A one-dimensional mixture of two Bose gases and one Fermi gas with contact repulsion

Spinless particles fill an infinite line, with ħ = 1, total density 1 and pair potentials λc δ(x − x′). We bound the ground-state energy per particle, E, at λ = 0.02, 0.2, 0.5 and 5.

Species | Density | Mass | c with A | c with B | c with C
A (boson) | 0.1 | 1 | 8 | 3 | 1
B (boson) | 0.3 | 1.25 | 3 | 3 | 1
C (fermion) | 0.6 | 0.5 | 1 | 1 | –

Bounds on E and e(γ) are rounded outwards (lower ones down, upper ones up). Gaps come from the printed numbers.

A Lieb–Liniger gas of density n, inverse mass μ and coupling g has the energy density μn³e(γ)/2, with γ = g/(μn). Here e rises from γ at weak coupling to π²/3, and is enclosed from its integral equation, at the unrounded γ. The lowest state of any symmetry is bosonic, so this is a lower bound for any set of species that share μ and g. Split H into such pieces, where the μ's of those that hold a species add to at most its 1/mass, and the g's of those that hold a pair to at most its λc. The pieces' energies add to a lower bound. Like fermions never meet, so their coupling counts as ∞.

λ | Piece | n | μ | g | γ | e(γ) ≥ | Energy
0.02 | ABC | 1 | 0.0053 | 0.02 | 3.77 | 1.5366 | 0.00407
0.02 | AB | 0.4 | 0.71 | 0.04 | 0.141 | 0.11969 | 0.00272
0.02 | A | 0.1 | 0.2847 | 0.1 | 3.51 | 1.4782 | 0.00021
0.02 | C | 0.6 | 1.9947 | ∞ | ∞ | 3.2898 | 0.70871
So E ≥ 0.7157.
0.2 | ABC | 1 | 0.053 | 0.2 | 3.77 | 1.5366 | 0.04072
0.2 | AB | 0.4 | 0.747 | 0.4 | 1.34 | 0.79464 | 0.01900
0.2 | A | 0.1 | 0.2 | 1 | 50.0 | 3.0421 | 0.00030
0.2 | C | 0.6 | 1.947 | ∞ | ∞ | 3.2898 | 0.69177
So E ≥ 0.7517.
0.5 | ABC | 1 | 0.12 | 0.5 | 4.17 | 1.618 | 0.0971
0.5 | AB | 0.4 | 0.676 | 1 | 3.70 | 1.520 | 0.0329
0.5 | A | 0.1 | 0.204 | 2.5 | 123 | 3.185 | 0.0003
0.5 | C | 0.6 | 1.88 | ∞ | ∞ | 3.289 | 0.6678
So E ≥ 0.798.
5 | ABC | 1 | 0.8 | 5 | 6.25 | 1.951 | 0.780
5 | A | 0.1 | 0.2 | 35 | 1750 | 3.282 | 0.0003
5 | C | 0.6 | 1.2 | ∞ | ∞ | 3.289 | 0.426
So E ≥ 1.20. Unused coupling: AB 10, BB 10.

From above, a group of species shares one Lieb–Liniger wavefunction, with μ averaged over its particles and g over its pairs. Groups that overlap are independent, and add the mean field λc n n′ for each two of their species.

λ | Group | n | μ | g | γ | e(γ) ≤ | Energy
0.02 | AB | 0.4 | 0.85 | 0.06625 | 0.195 | 0.16081 | 0.00437
0.02 | C | 0.6 | 2 | ∞ | ∞ | 3.2899 | 0.71062
Mean field adds 0.00480, so E ≤ 0.7198.
0.2 | AB | 0.4 | 0.85 | 0.6625 | 1.95 | 1.0324 | 0.02808
0.2 | C | 0.6 | 2 | ∞ | ∞ | 3.2899 | 0.71062
Mean field adds 0.04800, so E ≤ 0.7867.
0.5 | AB | 0.4 | 0.85 | 53/32 | 4.87 | 1.748 | 0.0475
0.5 | C | 0.6 | 2 | ∞ | ∞ | 3.290 | 0.7106
Mean field adds 0.1200, so E ≤ 0.879.
5 | AB | 0.4 | 0.85 | 265/16 | 48.7 | 3.037 | 0.083
5 | C | 0.6 | 2 | ∞ | ∞ | 3.290 | 0.711
Mean field adds 1.200, so E ≤ 2.00.

Method | λ = 0.02 | λ = 0.2 | λ = 0.5 | λ = 5
E ≥, pieces of one species (0.02 s per λ) | 0.7132 | 0.7250 | 0.733 | 0.74
E ≥, pieces of up to two species (0.05 s) | 0.7149 | 0.7445 | 0.780 | 1.06
E ≥, pieces of up to three species (0.06 s) | 0.7157 | 0.7517 | 0.798 | 1.20
E ≤, all independent | 0.7199 | 0.7911 | 0.899 | 2.40
E ≤, one group | 2.5332 | 2.5332 | 2.534 | 2.54
E ≤, all apart | 0.9060 | 1.3081 | 1.589 | 2.24
E ≤, best grouping | 0.7198 | 0.7867 | 0.879 | 2.00
best gap/upper bound | 0.57% | 4.4% | 9.2% | 40%